Weighted clusters for the spin-1/2 Heisenberg model on a 1/4-depleted body-centred cubic lattice, J = (1, 0.5)

Spins 1/2 sit on an infinite body-centred cubic lattice with 1/4 of its sites removed. Its 3D cell has three sites (A1, A2, B), and A2(1,0,0) is A2 shifted by (1,0,0) cells. Each cell's eight bonds form two symmetry classes:
class 1, J₁ = 1: A1–A2, A1–A2(1,0,0), A1–A2(0,−1,0), A1–A2(1,−1,0) (making sheets)
class 2, J₂ = 0.5: A1–B(0,0,1), A1–B(1,0,1), A2–B, A2–B(1,0,0) (making one-dimensional strands)
H = Σ J Sᵢ·Sⱼ counts each bond once, with ħ = 1. Bound the ground-state energy per site, e.

Bounds are rounded outwards (lower ones down, upper ones up), and a tiny safety margin can shift even round values. Gaps and percentages come from the printed numbers.

Let c₁, c₂ be the means of ⟨S·S⟩ over each class. Then e = (4/3)c₁ + (2/3)c₂. Adding angular momenta shows 4c₁ + 2c₂ ≥ −2 on a six-arm star (A1, A2, A2(1,0,0), A2(0,−1,0), B(0,0,1), A2(1,−1,0), B(1,0,1)). Multiplying by 1/3 gives e ≥ −0.6667.

Any state bounds e from above. These repeat a unit along the given cell vectors, perhaps with commuting or disjoint gates on top, so that interval arithmetic can evaluate them on the infinite lattice.
optimized unit | repeated by | e ≤
six unentangled spins | (1,0,0) (1,−1,−2) (0,1,0) | −0.5 + 10⁻⁶
six spins with 16 commuting gates exp(−iθSᶻSᶻ), one a bond, in local axes | (1,0,0) (1,−1,−2) (0,1,0) | −0.5983
one 13-site and one 11-site cluster | (2,1,0) (2,−1,0) (1,−1,−2) | −0.5645
one 13-site and one 11-site cluster joined by four 4-site and one 3-site gate | (2,1,0) (2,−1,0) (1,−1,−2) | −0.5917

For Anderson's cluster bound, spread one cell's total couplings, 4 for c₁ and 2 for c₂, over the matching terms in a cluster, to make an operator W. Averaged over its symmetry copies, ⟨W⟩ = 3e in the ground state, so e ≥ λ/3 for its lowest eigenvalue λ. The weights can be tuned, and other terms added with weights that cancel over equivalent places, since neither changes that average. These are six of 50 clusters tried with tuned weights, each the best trade-off of bound and simplicity in its size range, except V, picked as a weaker contrast:
I, A1 with four of its six neighbours: A1, A2(0,−1,0), A2, A2(1,−1,0), B(0,0,1)
II, A1 with its six neighbours: A1, B(0,0,1), B(1,0,1), A2, A2(1,0,0), A2(0,−1,0), A2(1,−1,0)
III, A1 with its six neighbours and four further sites: A1, B(0,0,1), B(1,0,1), A1(1,0,0), A1(−1,0,0), B(−1,0,1), B(2,0,1), A2, A2(1,0,0), A2(0,−1,0), A2(1,−1,0)
IV, A1 with its six neighbours and six further sites: A1, B(0,0,1), B(1,0,1), A1(1,0,0), A1(−1,0,0), A2, A2(1,0,0), A2(0,−1,0), A2(1,−1,0), B(1,0,0), B(1,−1,0), A1(0,1,0), A1(0,−1,0)
V, B with its four neighbours and eight further sites: B, A2, A1(0,0,−1), A2(−1,0,0), A1(−1,0,−1), A1, A1(0,1,0), A1(−2,0,0), A2(1,0,−1), A2(−1,0,−1), A1(−2,1,0), A2(1,−1,−1), A2(−1,−1,−1)
VI, a class-1 square with twelve of its 15 neighbours: A1, A2, A1(−1,0,0), A2(0,−1,0), B, B(1,0,0), B(0,−1,0), B(1,−1,0), A2(1,0,0), A2(−1,0,0), A2(1,−1,0), A2(−1,−1,0), A1(0,1,0), A1(0,−1,0), A1(−1,1,0), A1(−1,−1,0)

The table has certified lower bounds on e, with the number of free weights in brackets. The gap is from a row's best bound to the best trial state's energy, relative to that energy's magnitude, 0.5983.
cluster | sites | bonds by class | equal weights | tuned weights | added pair terms | added four-site terms | gap | seconds
I | 5 | 3+1 | −0.7621 | −0.7621 (2) | −0.7621 (3) | −0.7621 (4) | 27% | <0.1
II | 7 | 4+2 | −0.6667 | none free | none free | none free | 11% | <0.1
III | 11 | 8+6 | −0.7071 | −0.6662 (3) | −0.6556 (7) | −0.6555 (35) | 9.6% | 1
IV | 13 | 12+8 | −0.7257 | −0.6658 (4) | −0.6607 (11) | not run | 10% | 0.9
V | 13 | 8+4 | −0.8003 | none free | none free | none free | 34% | 0.2
VI | 16 | 16+8 | −0.7155 | −0.6591 (4) | −0.6428 (14) | not run | 7.4% | 20
On VI, tuned weights close 48% of the gap from −0.7155 and added pair terms 14%. The 11 sites of III beat the 13 of V by 0.1448.

Number the sites of II from 1 to 7. Equal weights put 1 for c₁ on 1–4, 1–5, 1–6, 1–7; 1 for c₂ on 1–2, 1–3. For total Sᶻ = 1/2, 3/2, 5/2, 7/2, W's lowest levels are −2.0000, −2.0000, −2.0000, 1.5000. Interval Cholesky factorization proves W ≥ −2.0001, so e ≥ −0.6667.

The best lower bound is the table's entry for VI with added pair terms, whose certificate isn't printed. So −0.6428 ≤ e ≤ −0.5983, which is 0.0983 to 0.1428 below the unentangled state's −0.5. Quantum Monte Carlo on 1080 sites at temperature 1/40 gives an uncertified −0.6118 ± 0.0001, 70% of the way from the lower bound to the upper.
uncertified mean | optimum of cluster VI | best trial state | difference × coefficient in e
c₁ | −0.3174 | −0.3051 | 0.0164
c₂ | −0.3294 | −0.2874 | 0.0280
The last column adds up to 0.0444, which differs from cluster VI's gap of 0.0445 owing to rounding.

Retuning cluster IV, without added terms, at other values of J₂ gives these bounds, beside its uncertified means:
J₂ | e ≥ | c₁ | c₂
−0.1 | −0.5133 | −0.37 | 0.18
0.1 | −0.5167 | −0.37 | −0.20
0.3 | −0.5828 | −0.35 | −0.29
0.7 | −0.7591 | −0.31 | −0.36
0.9 | −0.8593 | −0.30 | −0.39
1.3 | −1.0731 | −0.27 | −0.41
Used as a trial state at another J₂, the original ground state has energy e + ((4/3)c₂)(J₂ − 0.5), which can't be below that row's bound. Since e ≤ −0.5983, J₂ = 1.3 gives c₂ ≥ (−1.0731 + 0.5983)/(16/15) ≥ −0.446 and J₂ = 0.1 gives c₂ ≤ (−0.5167 + 0.5983)/(−8/15) ≤ −0.153.